Quantum free energy of a sextic double well at T = 1/3

With ħ and Boltzmann's constant 1, H = p²/2 + V on the whole line, and V = (1/4)x⁶ − 2x². Bound F = −T ln Z, where Z = tr e^(−H/T).

Bounds are rounded outwards (lower ones down, upper ones up), and the gaps between them come from the printed numbers, unless stated otherwise.

Take a Gaussian state centred at 24/25 with variances 4/25 in x and 25/16 in p. By Wick, ⟨x⁶⟩ ≈ 3.9443 and ⟨x²⟩ ≈ 1.0816, so ⟨H⟩ ≈ 0.78125 + 0.98608 − 2.16320 ≈ −0.39587. The variances' product is (n + ½)² = 1/4, and that Bose occupation n gives the entropy S = (n + 1)ln(n + 1) − n ln n = 0. Any state has ⟨H⟩ − TS ≥ F (Gibbs–Bogoliubov), so F ≤ −0.3958.

Oscillator states |n⟩ of frequency 3 about 14/15 have ⟨H⟩ ≈ 0.023148n³ + 0.57917n² + 2.3726n − 0.39644, whose lowest values are −0.396, 2.578, 6.851, 12.559, 19.842. By Peierls's inequality their Boltzmann factors sum to at most Z, so all those with n ≤ 39 together give F ≤ −0.3964.

From below, V = (139/1024)x² − 19683/8192 + P with P = ((1/4)x² + 27/32)(x² − 27/16)² ≥ 0. Dropping P lowers every level, and leaves a harmonic well with floor −19683/8192 and ω² = 139/512. The floor plus T ln(2 sinh(ω/2T)), about −2.40271 + 0.18217, gives F ≥ −2.2206.

Golden–Thompson, tr e^(A+B) ≤ tr e^A e^B, puts F above its classical value: Z ≤ √(T/2π) ∫e^(−V/T). The first factor is 0.23033, and interval arithmetic puts the integral at most 524.07, so F ≥ −1.5978. Keeping ω²x²/2 with the kinetic energy, for ω = 1/2, Mehler's kernel gives Z ≤ √(ω/(2π sinh(ω/T))) ∫exp((κx² − V)/T) with κ = ω²/2 − Tω tanh(ω/2T) ≈ 0.01914. The first factor is 0.1933, and with κ unrounded the integral is at most 572.5, so F ≥ −1.5689.

Jensen's inequality for paths about their centroid (Feynman–Hibbs) smears V with variance 1/(12T) = 1/4 into (1/4)x⁶ + (15/16)x⁴ − (83/64)x² − 113/256. The same formula then bounds Z from below, with an integral of at least 16.115, so F ≤ −0.4371. Binding paths to their centroid with frequency ω = 3 (Feynman–Kleinert) cuts the variance to v = (T/ω²)(u coth u − 1) ≈ 0.1296708, where u = ω/2T, and adds T ln(sinh u/u) − ω²v/2 ≈ 0.184032. The potential is then about 0.25x⁶ + 0.4863x⁴ − 1.811x² − 0.06713. Unrounded, it gives an integral of at least 30.76, so F ≤ −0.6526.

Another split, picked for its gap in a larger basis, is V = (25/12)x² − 343/54 + P with P = ((1/4)x² + 7/6)(x² − 7/3)². Now keep P, and let Π project on the harmonic well's lowest states. The levels of ΠHΠ bound F from above. Replacing P by the smaller PΠ(ΠPΠ)⁻¹ΠP (Bazley–Fox) bounds it from below, and changes only finitely many harmonic levels, so the rest sum exactly. Gaps are relative to the estimated mean energy above V's minimum, Δ ≈ 1.58.
states | F ≥ | F ≤ | gap/Δ | time
2 | −1.770 | −0.019 | 111% | <0.01 s
4 | −0.863 | −0.674 | 12% | <0.01 s
6 | −0.814 | −0.700 | 7.2% | <0.01 s
8 | −0.792 | −0.763 | 1.8% | <0.01 s
12 | −0.7798 | −0.7752 | 0.29% | <0.01 s
16 | −0.77858 | −0.77813 | 0.028% | <0.01 s
24 | −0.778447 | −0.778433 | 0.00089% | <0.01 s
32 | −0.7784436 | −0.7784429 | 4.4×10⁻⁵% | <0.01 s
With 12 states the first levels lie in [−0.691, −0.685], [−0.298, −0.293], [1.63, 1.66], [3.65, 3.70], [6.09, 6.25]. With the first split, 12 states would leave an unrounded gap of 34% of Δ.

These are the bounds on F over a range of temperatures, with each simple method's parameters chosen anew.
T | harmonic: F ≥ | classical: F ≥ | Mehler: F ≥ | 32 states | Gaussian: F ≤ | Peierls: F ≤ | Hibbs: F ≤ | Kleinert: F ≤
4/3 | −3.374 | −1.898 | −1.865 | [−1.589, −1.588] | −0.856 | −1.097 | −1.551 | −1.565
2/3 | −2.523 | −1.529 | −1.499 | [−0.997, −0.996] | −0.405 | −0.531 | −0.863 | −0.932
1/3 | −2.221 | −1.598 | −1.569 | [−0.779, −0.778] | −0.395 | −0.396 | −0.437 | −0.652
1/6 | −2.126 | −1.768 | −1.739 | [−0.704, −0.703] | −0.395 | −0.396 | −0.163 | −0.518
1/12 | −2.104 | −1.914 | −1.880 | [−0.690, −0.689] | −0.395 | −0.396 | 2.079 | −0.455